The mixture A₄B₂C in a one-dimensional trap, with contact forces

Four bosons A of mass 3, two bosons B of mass 1 and one particle C of mass 1 move in ℝ, each with p²/2m + ½mx² (ħ = ω = 1). A pair at distance r has V = 0.5δ(r) for AA, V = 0.25δ(r) for AB, V = −δ(r) for AC, V = −0.5δ(r) for BB and V = −0.5δ(r) for BC. E is the ground-state energy.

Bounds, including those on the pairs' levels, are rounded outwards (lower ones down, upper ones up). The gap and percentages come from the printed numbers.

The total mass is 12 + 2 + 1 = 15. Post's identity makes H − 1/2 a sum of pair terms ½wp² + ½kr² + V, with k = mm′/15 and w = (m + m′)²/(15mm′). For gδ(r) the lowest level is η√(wk), where 2Γ(¾ − η/2)/Γ(¼ − η/2) = −γ and γ = g/(w³k)^¼.
pair | number | k | w | √(wk) | γ | η | level ≥
AA | 6 | 3/5 | 4/15 | 0.4000 | 1.531 | 1.0096 | 0.4038
AB | 8 | 1/5 | 16/45 | 0.2667 | 0.8119 | 0.8397 | 0.2239
AC | 4 | 1/5 | 16/45 | 0.26667 | −3.247595 | −5.25008 | −1.4001
BB | 1 | 1/15 | 4/15 | 0.13333 | −2.65165 | −3.48116 | −0.4642
BC | 2 | 1/15 | 4/15 | 0.13333 | −2.65165 | −3.48116 | −0.4642
So E ≥ 0.5 + 6 × 0.4038 + 8 × 0.2239 − 4 × 1.4001 − 0.4642 − 2 × 0.4642 = −2.2790.

The internal kinetic energy of A₄ and B₂ can be reshared, since any normalized mix of pᵢ − P/N, pⱼ − P′/N′ and two species' relative momentum is conjugate to r, with P and P′ their total momenta. A share s from N bosons of total mass M gives like pairs w = 4s/M, and n unlike pairs √w = Σ√(s(N − 1)²/Mn) + √((M + M′)²/15MM′n). A gives 0.325 (was 4/5) to AA, 0.025 (was 2/15) to AB and 0.65 (was 1/15) to AC; B gives 0.195 (was 4/5) to AB, 0.369 (was 2/15) to BB and 0.436 (was 1/15) to BC (80 ms to optimize).
pair | w, rounded down | √(wk) | γ | η | level ≥
AA | 0.325 × 1/3 ≥ 0.10833 | 0.2549 | 3.0086 | 1.1895 | 0.3032
AB | [√(0.025 × 3/32) + √(0.195 × 1/16) + √(49/720)]² ≥ 0.17613 | 0.1877 | 1.37502 | 0.9796 | 0.1838
AC | [√(0.65 × 3/16) + √(169/720)]² ≥ 0.69486 | 0.3728 | −1.9648 | −1.8708 | −0.6975
BB | 0.369 × 2 ≥ 0.73800 | 0.2218 | −1.23581 | −0.6421 | −0.1425
BC | [√(0.436 × 1/4) + √(3/20)]² ≥ 0.51473 | 0.1852 | −1.61923 | −1.2290 | −0.2277
Now E ≥ 0.5 + 6 × 0.3032 + 8 × 0.1838 − 4 × 0.6975 − 0.1425 − 2 × 0.2277 = 0.4017.

From above take exp(−½Σar²), with a = 0.35 for AA, 0.14 for AB, 0.71 for AC, 0.19 for BB and 0.14 for BC. A pair has ⟨r²⟩ = (1/2)R and ⟨δ⟩ = 1/√(πR), where R is its resistance in a network of conductances a. Modes within A have stiffness 4 × 0.35 + 2 × 0.14 + 1 × 0.71 = 2.39 and within B have stiffness 4 × 0.14 + 2 × 0.19 + 1 × 0.14 = 1.08. Energies are rounded up.
pair | R | (1/4)a(1/m + 1/m′) | (1/4)kR | ⟨V⟩ | all such pairs
AA | 2/2.39 ≈ 0.8368 | 0.0584 | 0.1256 | 0.3084 | 2.9544
AB | (3/4)/2.39 + (1/2)/1.08 + 1/1.3749 ≈ 1.5041 | 0.0467 | 0.0753 | 0.1151 | 1.8968
AC | (3/4)/2.39 + 1/3.064 ≈ 0.6402 | 0.2367 | 0.0321 | −0.7051 | −1.7452
BB | 2/1.08 ≈ 1.852 | 0.0950 | 0.0309 | −0.2072 | −0.0813
BC | (1/2)/1.08 + 1/1.08323 ≈ 1.3861 | 0.0700 | 0.0232 | −0.2396 | −0.2928
With the centre of mass, E ≤ 3.2319.

So 0.4017 ≤ E ≤ 3.2319. The gap 2.8302 is 45% of the trial state's Σ|⟨V⟩| = 6.28, and resharing closed 49% of Post's. Gaussians of the unrounded widths overshoot the reshared levels by totals of 0.9790 for AA, 0.2870 for AB, 1.1834 for AC, 0.0658 for BB and 0.2083 for BC, leaving 0.1067 for the trial state's extra kinetic energy and rounding. Attraction wins, as E is below the free 3.5.

Changing only AB gives:
V for AB | A's share to AB | Post | reshared | upper
−0.25δ(r) | 0.12 | −4.358 | −2.006 | 1.052
0.125δ(r) | 0.017 | −2.586 | 0.136 | 2.748
0.5δ(r) | 0.042 | −1.882 | 0.698 | 4.090